Quantum bond vibrations in a C₁₉H₁₃ skeleton with two six-membered rings, one seven-membered ring and one eight-membered ring

In a Su–Schrieffer–Heeger model without Coulomb terms, 19 π electrons in all, each of spin ½, move on 19 carbon atoms, bonded along 1–2–3–4–5–6–7–8–1, 4–16–15–14–13–5, 6–9–10–11–12–13, 12–19–18–17–14. The one-electron matrix h has −t on each of the 22 bonds, and each t is the coordinate of its own untruncated oscillator, with the potential (t − 1)²/κ and the quantum ω. In units of an unstrained bond's hopping, κ = 0.8 and ω = 0.2. Enclose the ground energy E, counted from the free oscillators' zero-point energy.

Bounds are rounded outwards (lower ones down, upper ones up), and both terms of a bond's energy are rounded so as to lower it. The tables' gaps come from the printed numbers.

At t = 1, det(x + h) = x¹⁹ − 22x¹⁷ + 200x¹⁵ − 981x¹³ − 2x¹² + 2837x¹¹ + 22x¹⁰ − 4950x⁹ − 94x⁸ + 5100x⁷ + 190x⁶ − 2879x⁵ − 176x⁴ + 739x³ + 56x² − 45x + 2. The occupied Hückel levels are −2.507, −2.028, −1.866, −1.602, −1.478, −1.202, −1.099, −0.841, −0.199, −0.049, the last singly, which give −25.693. A Lewis structure that doubles 2–3, 4–16, 5–13, 6–9, 7–8, 10–11, 12–19, 14–15, 17–18, at t = 1.8, gives E ≤ −9·2.8 = −25.2.

At any geometry the electrons' energy is at least −tr|X|, with X = h − μ, and tr|X| ≤ tr(A + XA⁻¹X)/2 for every matrix A > 0. That is quadratic in the t's, so H lies above a set of softened harmonic oscillators. For μ = 0 and a diagonal A, each atom adds −A/2. A bond gains −ct², with c the mean of 1/A on its two atoms, and its ground energy is −c/(1 − κc) + (ω/2)(√(1 − κc) − 1).
A = 2.3, as in McClelland's bound, gives E ≥ −19·1.15 − 22(0.6667 + 0.0193) = −36.942. Better, take A = 2.2 on the 13 atoms with two bonds and 2.6 on the six atoms with three bonds:
nine bonds of type 2–2: c = 5/11, 1 − κc = 7/11, energy −0.7143 − 0.0203
eight bonds of type 2–3: c = 60/143, 1 − κc = 95/143, energy −0.6316 − 0.0185
five bonds of type 3–3: c = 5/13, 1 − κc = 9/13, energy −0.5556 − 0.0168
So E ≥ −(13·2.2 + 6·2.6)/2 − 9·0.7346 − 8·0.6501 − 5·0.5724 = −36.7742.

From above, relaxing the bonds to t = 1 + κp, with p the bond order, moves the levels to −3.61, −2.97, −2.76, −2.40, −2.17, −1.80, −1.61, −1.29, −0.41, −0.06, at an elastic cost of 6.213. From the unrounded levels, that determinant gives E ≤ −31.856, and mixing in states with one phonon and one electron–hole pair gives E ≤ −32.022 (40 ms). The tables give upper minus lower bound relative to the upper bound's gain over Hückel, here 6.329. The choice A = |X|, with μ at the Fermi level, makes the inequality exact at one geometry, but here μ lies on the half-filled level, so |X| is singular. The first two rows are worked above, and the last bound is a separate certificate with a full matrix A.
A | E ≥ | gap
a number | −36.942 | 78%
by number of bonds | −36.7742 | 75%
optimized (30 ms) | −32.854 | 13%

The optimized A leaves frequencies of 0.32 to 0.83 times ω. Against the determinant it loses 0.998, 26% of that in the potential's minimum and 74% in zero-point energy, while the phonon admixture gains 0.166. Uncertified:
bonds | relaxed t | mean t in the lower bound
1–2 | 1.48 | 1.46
1–8 | 1.47 | 1.48
2–3 | 1.56 | 1.55
3–4 | 1.37 | 1.38
4–5 | 1.47 | 1.44
4–16 | 1.42 | 1.42
5–6 | 1.28 | 1.30
5–13 | 1.45 | 1.44
6–7 | 1.37 | 1.40
6–9 | 1.58 | 1.51
7–8 | 1.57 | 1.53
9–10 | 1.40 | 1.45
10–11 | 1.64 | 1.58
11–12 | 1.34 | 1.37
12–13 | 1.39 | 1.38
12–19 | 1.53 | 1.49
13–14 | 1.43 | 1.42
14–15 | 1.41 | 1.40
14–17 | 1.45 | 1.45
15–16 | 1.61 | 1.60
17–18 | 1.57 | 1.54
18–19 | 1.49 | 1.50

one change | range of relaxed t | E ≥, optimized A | E ≤ | gap
ω = 0.03 | as above | −32.178 | −31.884 | 4.7%
ω = 0.3 | as above | −33.213 | −32.091 | 18%
ω = 0.5 | as above | −33.876 | −32.210 | 26%
ω = 1 | as above | −35.365 | −32.443 | 43%
κ = 0.1 | 1.04 to 1.07 | −26.675 | −26.488 | 24%
κ = 0.2 | 1.08 to 1.15 | −27.586 | −27.282 | 19%
κ = 0.3 | 1.12 to 1.22 | −28.480 | −28.074 | 17%
κ = 1.2 | 1.38 to 2.00 | −36.316 | −35.189 | 12%
κ = 1.5 | 1.46 to 2.30 | −38.917 | −37.577 | 11%